Josephson array at offset charge 1/2 on the stacked honeycomb lattice: moment bootstrap

On the infinite stacked honeycomb lattice (honeycomb layers directly above one another), each site has a phase θ and an integer charge n = −i∂/∂θ. A site has 3 in-plane bonds and 2 interlayer bonds. With ν = n − 1/2 and θ_ij = θ_i − θ_j,
H = ½ Σ ν_i² − ¼ Σ_in-plane cos θ_ij − (1/8) Σ_interlayer cos θ_ij.
Bound the ground-state energy per site, e.

Bounds and proved ranges are rounded outwards (lower ends down, upper ends up). Gaps come from the rounded bounds.

A first lower bound is an uncertainty relation. Let C + iS = ¼ Σ_in-plane exp i(θ − θ_j) + (1/8) Σ_interlayer exp i(θ − θ_j) around a site, so that C² + S² ≤ 1. For A = ν − i(0.6)S, A†A ≥ 0 reads ν² ≥ 0.6C − 0.36S². A site's energy is at least ½ν² − ½C ≥ 0.18C² − 0.2C − 0.18, so e ≥ −53/225. Using instead ν² ≥ 1/4 and C ≤ 1 gives −3/8.

Trial states give the upper bounds −0.0653 from a mean-field product with ⟨n⟩ = 0.50 and |⟨exp iθ⟩| = 0.70; −0.0700 from a product of clusters of 4 sites.

The bootstrap works with the moments of a large periodic lattice's ground state, which stays a ground state when averaged over the space group, complex conjugation, the global phase and (θ, ν) → (−θ, −ν). Let 1 be a neighbour of site 0 across an in-plane bond and 2 be a neighbour across an interlayer bond, with a prime for another such neighbour, and average over the choices. Products are Weyl-ordered. Then
e = ½⟨ν²⟩ − (3/8)⟨cos(θ₀ − θ₁)⟩ − (1/8)⟨cos(θ₀ − θ₂)⟩.
Minimizing this under constraints that the ground state obeys gives a lower bound. For any operators O, the matrix ⟨O†O′⟩ is positive (positivity), and ⟨[H, O]⟩ = 0 (stationarity). As no O can lower the energy, the matrix G(O, O′) = ½⟨O†[H, O′] + O′†[H, O]⟩ is positive too (stability). For example,
⟨[H, ν₀ exp i(θ₀ − θ₁)]⟩ = −1/8 − ¼⟨cos(θ₁ − θ₁′)⟩ − (1/8)⟨cos(θ₁ − θ₂)⟩ − ⟨ν₀ν₁ cos(θ₀ − θ₁)⟩ + ⟨ν₀² cos(θ₀ − θ₁)⟩ + (1/8)⟨cos(2θ₀ − 2θ₁)⟩ + ¼⟨cos(2θ₀ − θ₁ − θ₁′)⟩ + (1/8)⟨cos(2θ₀ − θ₁ − θ₂)⟩ = 0
⟨[H, ν₀ exp i(θ₀ − θ₂)]⟩ = −1/16 − (3/8)⟨cos(θ₁ − θ₂)⟩ − (1/16)⟨cos(θ₂ − θ₂′)⟩ − ⟨ν₀ν₂ cos(θ₀ − θ₂)⟩ + ⟨ν₀² cos(θ₀ − θ₂)⟩ + (1/16)⟨cos(2θ₀ − 2θ₂)⟩ + (3/8)⟨cos(2θ₀ − θ₁ − θ₂)⟩ + (1/16)⟨cos(2θ₀ − θ₂ − θ₂′)⟩ = 0
G(ν, ν) = (3/8)⟨cos(θ₀ − θ₁)⟩ + (1/8)⟨cos(θ₀ − θ₂)⟩
G(exp(iθ), exp(iθ)) = 1/2
G(ν exp(iθ), ν exp(iθ)) = 1/8 + (3/2)⟨ν²⟩ + (3/8)⟨cos(θ₀ − θ₁)⟩ + (1/8)⟨cos(θ₀ − θ₂)⟩
G(exp(iθ), ν exp(iθ)) = 1/4 + ⟨ν²⟩

The first rung is positivity for the operators 1, ν₀, and ν_j and exp ±iθ_0j for the 5 neighbours j of site 0. Later rungs add stationarity and stability, which grow with the moments in use, and these groups of operators (not counting any that the first rung has):
phases (20 operators): exp iθ within two steps
far (54 operators): ν and exp iθ_ij on bonds with an end within one step
two-step (48 operators): exp iθ_ik for two-step paths ijk that contain site 0
doubles (70 operators): exp 2iθ_ij on bonds at site 0, and exp ±i(θ_ji + θ_jk) for paths ijk that contain site 0
kicks (32 operators): exp iθ_i times 1, ν_i, ν_j or exp iθ_ij on the same bonds
currents (20 operators): ν_i exp ±iθ_ij there
integers: ⟨O†N(N − 1)O′⟩ is positive for phase factors O, as N = n₀ or n₀ + n_j is a whole number
Each dual certificate is checked in interval arithmetic. Its residual is controlled by a priori bounds from ⟨ν²⟩ ≤ 1.3, which holds because e is at most the energy of n = 0.

Each row keeps the earlier constraints. Where there was a choice, the first column shows the gap that each candidate would leave, and the best was taken. Gaps to −0.0700 are relative to the best trial state's gain over the state n = 0, which is 1/8 + 0.0700 = 0.1950.
gap if added | added | moments | largest matrix | e ≥ | gap | seconds (other candidates excluded)
– | first rung | 16 | 17 | −0.1855 | 59% | 0.01
phases 59%, far 54%, two-step 45%, doubles 39%, kicks 32%, currents 32%, integers 57%, stationarity 59%, stability 59% | kicks | 51 | 32 | −0.1321 | 32% | 0.02
phases 29%, far 32%, two-step 31%, doubles 32%, currents 32%, integers 30%, stationarity 31%, stability 32% | phases | 77 | 46 | −0.1272 | 29% | 0.04
far 29%, two-step 29%, doubles 29%, currents 29%, integers 27%, stationarity 29%, stability 29% | integers | 127 | 46 | −0.1217 | 27% | 0.05
far 26%, two-step 26%, doubles 27%, currents 19%, stationarity 24%, stability 24% | currents | 130 | 46 | −0.1075 | 19% | 0.07
far 19%, two-step 18%, doubles 19%, stationarity 19%, stability 19% | two-step | 344 | 85 | −0.1053 | 18% | 0.4
far 16%, doubles 17%, stationarity 18%, stability 18% | far | 466 | 139 | −0.1018 | 16% | 0.8
doubles 15%, stationarity 16%, stability 16% | doubles | 794 | 209 | −0.0997 | 15% | 3
stationarity 15%, stability 14% | stability | 1104 | 209 | −0.0976 | 14% | 8
– | stationarity | 1104 | 209 | −0.0972 | 14% | 5
The last rung has 85 stationarity equations. Its gap is 19% without integers, 19% without currents, 16% without far, 15% without doubles, 15% without two-step, 15% without stability and still 14% without any one of stationarity, kicks or phases.

Some optimal moments of the first and last rungs follow. They are uncertified, and quantities at an optimum use their unrounded values. Extremizing a moment on the last rung, with the energy held below the best trial state's, proves a range for it. A dash marks a first-rung moment that isn't in e, or a range that wasn't calculated.
moment | first rung | last rung | proved range
⟨ν²⟩ | 0.19 | 0.34 | 0.30 to 0.45
⟨cos(θ₀ − θ₁)⟩ | 0.57 | 0.54 | 0.43 to 0.60
⟨cos(θ₀ − θ₂)⟩ | 0.55 | 0.52 | 0.24 to 0.59
⟨ν₀ν₁⟩ | – | −0.054 | –
⟨cos(2θ₀ − 2θ₁)⟩ | – | 0.081 | –
At the last optimum, G(exp(iθ), ν exp(iθ))² ≤ G(exp(iθ), exp(iθ)) G(ν exp(iθ), ν exp(iθ)) reads 0.594² ≤ 0.500 × 0.910. In all, −0.0972 ≤ e ≤ −0.0700. Fitted to the last rung's moments, the operator A ≈ ν₀ − 0.27i Σ_in-plane sin θ_0j − 0.21i Σ_interlayer sin θ_0j + 0.04i Σ_in-plane sin 2θ_0j + 0.046i Σ_interlayer sin 2θ_0j has ⟨A†A⟩ = 0.030 before rounding, against 0.34 for its first term alone, so its square is a nearly tight constraint.

With kicks, phases, integers, currents and two-step added, at other Josephson couplings:
factor | e ≥ | trial state's e | ⟨ν²⟩
1/4 | 0.0790 | 0.0885 | 0.249 to 0.303
1/2 | 0.024 | 0.044 | 0.24 to 0.38
2 | −0.414 | −0.347 | 0.29 to 0.87
4 | −1.135 | −1.069 | 0.48 to 1.21